Landau levels with both Rashba and Dresselhaus coupling

An electron in the continuum plane has H = ½π² + 0.4(σ_xπ_y − σ_yπ_x) + 0.3(σ_xπ_x − σ_yπ_y) + 0.25σ_z, with π = p + 0.25(−y, x) for a field B = 0.5, Pauli matrices σ and ħ = m = e = 1. With n the Landau index, the parity (−1)ⁿσ_z is conserved. Enclose E, the second Landau level of parity −1.

Bounds, including intermediate ones, are rounded outwards (lower ones down, upper ones up). Relative gaps come from the printed numbers.

The state (n, σ_z) has energy ½(n + ½) + 0.25σ_z. The Rashba term joins (n, ↑) to (n + 1, ↓), with the squared element 2·0.5·0.4²(n + 1) = 0.16(n + 1). The Dresselhaus term joins (n, ↓) to (n + 1, ↑), with 0.09(n + 1). The sector is a chain with energies aᵢ and bonds bᵢ from i to i + 1:
i | n, spin | aᵢ | bᵢ²
0 | 0, ↓ | 0 | 0.09
1 | 1, ↑ | 1 | 0.32
2 | 2, ↓ | 1 | 0.27
3 | 3, ↑ | 2 | 0.64
4 | 4, ↓ | 2 | 0.45
5 | 5, ↑ | 3 | 0.96
6 | 6, ↓ | 3 | 0.63
7 | 7, ↑ | 4 | 1.28
8 | 8, ↓ | 4 | 0.81
9 | 9, ↑ | 5 | 1.6

Cutting the chain gives upper bounds. For lower bounds, Cauchy–Schwarz trades each bond b of the tail for shifts −w and −b²/w of its two sites. If the tail then stays above ε, there are at most as many levels below ε as negative pivots dᵢ = aᵢ − ε − bᵢ²/dᵢ₊₁.

Keep 4 sites, with w alternating between 0.46 and 0.21 from b₃ on. Site 4 becomes 2 − 0.21 − 0.64/0.46 ≥ 0.398, and site 5 becomes 3 − 0.46 − 0.45/0.21 ≥ 0.397. Every two sites these rise by 0.30 and 0.14. At ε = 0.387:
  d₃ = 1.613 − 0.46 ≈ 1.153
  d₂ = 0.613 − 0.27/1.153 ≈ 0.37883
  d₁ = 0.613 − 0.32/0.37883 ≈ −0.2317
  d₀ = −0.387 + 0.09/0.2317 ≈ 0.0014
With one negative pivot, E ≥ 0.387. The plain cut at ε = 0.424 has
  d₃ = 1.576
  d₂ = 0.576 − 0.27/1.576 ≈ 0.40468
  d₁ = 0.576 − 0.32/0.40468 ≈ −0.21475
  d₀ = −0.424 + 0.09/0.21475 ≈ −0.0049
With two negative pivots, E ≤ 0.424.

Keep 8 sites, with w alternating between 0.38 and 0.2 from b₇ on. Site 8 becomes 4 − 0.2 − 1.28/0.38 ≥ 0.4315789, and site 9 becomes 5 − 0.38 − 0.81/0.2 ≥ 0.5700000. Every two sites these rise by 0.16 and 0.10. At ε = 0.3878079:
  d₇ = 3.6121921 − 0.38 ≈ 3.2321921
  d₆ = 2.6121921 − 0.63/3.2321921 ≈ 2.417277943
  d₅ = 2.6121921 − 0.96/2.417277943 ≈ 2.215051174
  d₄ = 1.6121921 − 0.45/2.215051174 ≈ 1.4090365227
  d₃ = 1.6121921 − 0.64/1.4090365227 ≈ 1.1579810205
  d₂ = 0.6121921 − 0.27/1.1579810205 ≈ 0.3790276567
  d₁ = 0.6121921 − 0.32/0.3790276567 ≈ −0.232073468
  d₀ = −0.3878079 + 0.09/0.232073468 ≈ 0.00000033
With one negative pivot, E ≥ 0.3878079. The plain cut at ε = 0.3878180 has
  d₇ = 3.612182
  d₆ = 2.612182 − 0.63/3.61218 ≈ 2.437772
  d₅ = 2.612182 − 0.96/2.437772 ≈ 2.2183798
  d₄ = 1.612182 − 0.45/2.2183798 ≈ 1.40933125
  d₃ = 1.612182 − 0.64/1.40933125 ≈ 1.15806591
  d₂ = 0.612182 − 0.27/1.15806591 ≈ 0.379034648
  d₁ = 0.612182 − 0.32/0.379034648 ≈ −0.232067996
  d₀ = −0.387818 + 0.09/0.232067996 ≈ −0.00000063
With two negative pivots, E ≤ 0.3878180.

In exact arithmetic, with gaps relative to the cyclotron energy 0.5:
sites | first w | lower | upper | relative gap | seconds
2 | 0.88 | 0.30 | 1.09 | 1.6 | 0.02
3 | 0.24 | 0.38 | 0.52 | 0.28 | 0.03
4 | 0.46 | 0.387 | 0.424 | 0.074 | 0.04
5 | 0.21 | 0.3875 | 0.3935 | 0.012 | 0.04
6 | 0.4 | 0.38779 | 0.38879 | 0.0020 | 0.04
8 | 0.38 | 0.3878079 | 0.3878180 | 2.0e-5 | 0.04
10 | 0.37 | 0.387808117 | 0.387808167 | 1.0e-7 | 0.04
12 | 0.36 | 0.38780811866 | 0.38780811881 | 3.0e-10 | 0.04

The eigenstate's weights on sites 0 to 7 are about 0.1349, 0.2255, 0.5023, 0.1011, 0.0326, 0.0030, 4.9e-4 and 3.0e-5 (uncertified). They give ⟨σ_z⟩ ≈ −0.341.

The first three levels of each parity:
parity | level | lower | upper
+1 | 1 | 0.01202 | 0.01203
+1 | 2 | 0.61003 | 0.61004
+1 | 3 | 0.94298 | 0.94299
−1 | 1 | −0.11495 | −0.11494
−1 | 2 | 0.38780 | 0.38781
−1 | 3 | 1.03898 | 1.03899
The ground level has parity −1, and the first gap lies between 0.12696 and 0.12698, against 0.5 without spin–orbit coupling.